The best order of 5 unequal parallel dipoles in a linear harmonic trap

5 classical particles move on the x axis: 3 of kind A (moment q = 3, trap energy 1.5x²) and 2 of kind B (moment q = 4, trap energy 2x²). A pair at distance r adds qq′/r³. Find the order in the ground state, and enclose its energy E₀.

Bounds, including the cost of other orders, are rounded outwards (lower ones down, upper ones up), and the closest rival's energy down and its slack up. Percentages come from the printed bounds.

Clusters first. Write each trap energy as kx²/2. The k total 17, so Lagrange's identity bounds the trap energy below by Σ_pairs kk′r²/34, and each pair can be minimized alone.
pair | number | energy | best r | minimum
AA | 3 | (9/34)r² + 9/r³ | 2.195 | 2.1264
AB | 6 | (6/17)r² + 12/r³ | 2.195 | 2.8352
BB | 1 | (8/17)r² + 16/r³ | 2.195 | 3.7802
So E₀ ≥ 27.17. The sum of a triple's three such pair energies has the minimum (certified as below) AAA 8.423 (×1), ABA 10.008 (×6), ABB 12.285 (×3). Each pair lies in 3 triples, and dividing the total by 3 gives E₀ ≥ 35.10. The 5 clusters of 4, divided by 3, give 42.63.

In a fixed order each pair energy is convex in x′ − x, so it lies above its tangent at trial positions, a constant force 3qq′/r⁴. The particles then decouple. With G the net force on one from the others, minimizing kx²/2 − Gx gives E ≥ E_trial − Σ (kx − G)²/(2k) for that whole order. Take AABBA at −2.83, −1.46, −0.13, 1.28, 2.76. For each later particle, a row gives the distance, the pair energy and the force on that particle.
A₁ | 1.37, 3.5001, 7.664 | 2.7, 0.6097, 0.677 | 4.11, 0.1728, 0.126 | 5.59, 0.0515, 0.028
A₂ | 1.33, 5.1007, 11.505 | 2.74, 0.5834, 0.639 | 4.22, 0.1198, 0.085
B₃ | 1.41, 5.7077, 12.144 | 2.89, 0.4972, 0.516
B₄ | 1.48, 3.7017, 7.503
particle | G | kx | slack
A₁ | −8.495 | −8.49 | 4.2×10⁻⁶
A₂ | −4.565 | −4.38 | 0.0057
B₃ | −0.478 | −0.52 | 0.00022
B₄ | 5.406 | 5.12 | 0.010
A₅ | 8.132 | 8.28 | 0.0037
The rows' pair energies sum to 4.3341 + 5.8039 + 6.2049 + 3.7017, and the trap adds 29.9478. The minimum for AABBA is therefore in [49.972, 49.993].

trial for AABBA | lower | upper | gap/E₀
equal spacing 1.4 from −2.9, matched to the equilibrium | 47.8 | 50.2 | 4.8%
equilibrium rounded to 0.1 | 45.9 | 50.2 | 8.6%
equilibrium rounded to 0.01 | 49.972 | 49.993 | 0.042%
equilibrium rounded to 0.001 | 49.99064 | 49.99103 | 0.00078%
Measured from the final upper bound, the cluster bounds leave 46%, 30% and 15%.

The closest rival, ABABA, taken at −2.79, −1.32, 0, 1.32, 2.79, has the unbalanced forces 0.061, 0.017, 0, −0.017, −0.061, so it can't go below its energy less its slack, 50.408 − 0.002 = 50.406. Certifying all 6 orders (up to reflection) at their equilibria, in interval arithmetic, took under 0.01 s.
rank | order | spacings | E, at least
1 | AABBA | 1.37, 1.33, 1.41, 1.47 | 49.99100
2 | ABABA | 1.47, 1.32, 1.32, 1.47 | 50.407
3 | AABAB | 1.37, 1.33, 1.32, 1.41 | 51.24
4 | AAABB | 1.36, 1.24, 1.31, 1.51 | 51.55
5 | ABAAB | 1.46, 1.31, 1.23, 1.40 | 51.72
6 | BAAAB | 1.40, 1.22, 1.22, 1.40 | 53.07
The first equilibrium's energy is at most 49.99101. So 49.99100 ≤ E₀ ≤ 49.99101, and the ground state is AABBA. Any inequivalent order costs at least 0.41 more, about 0.82% of E₀.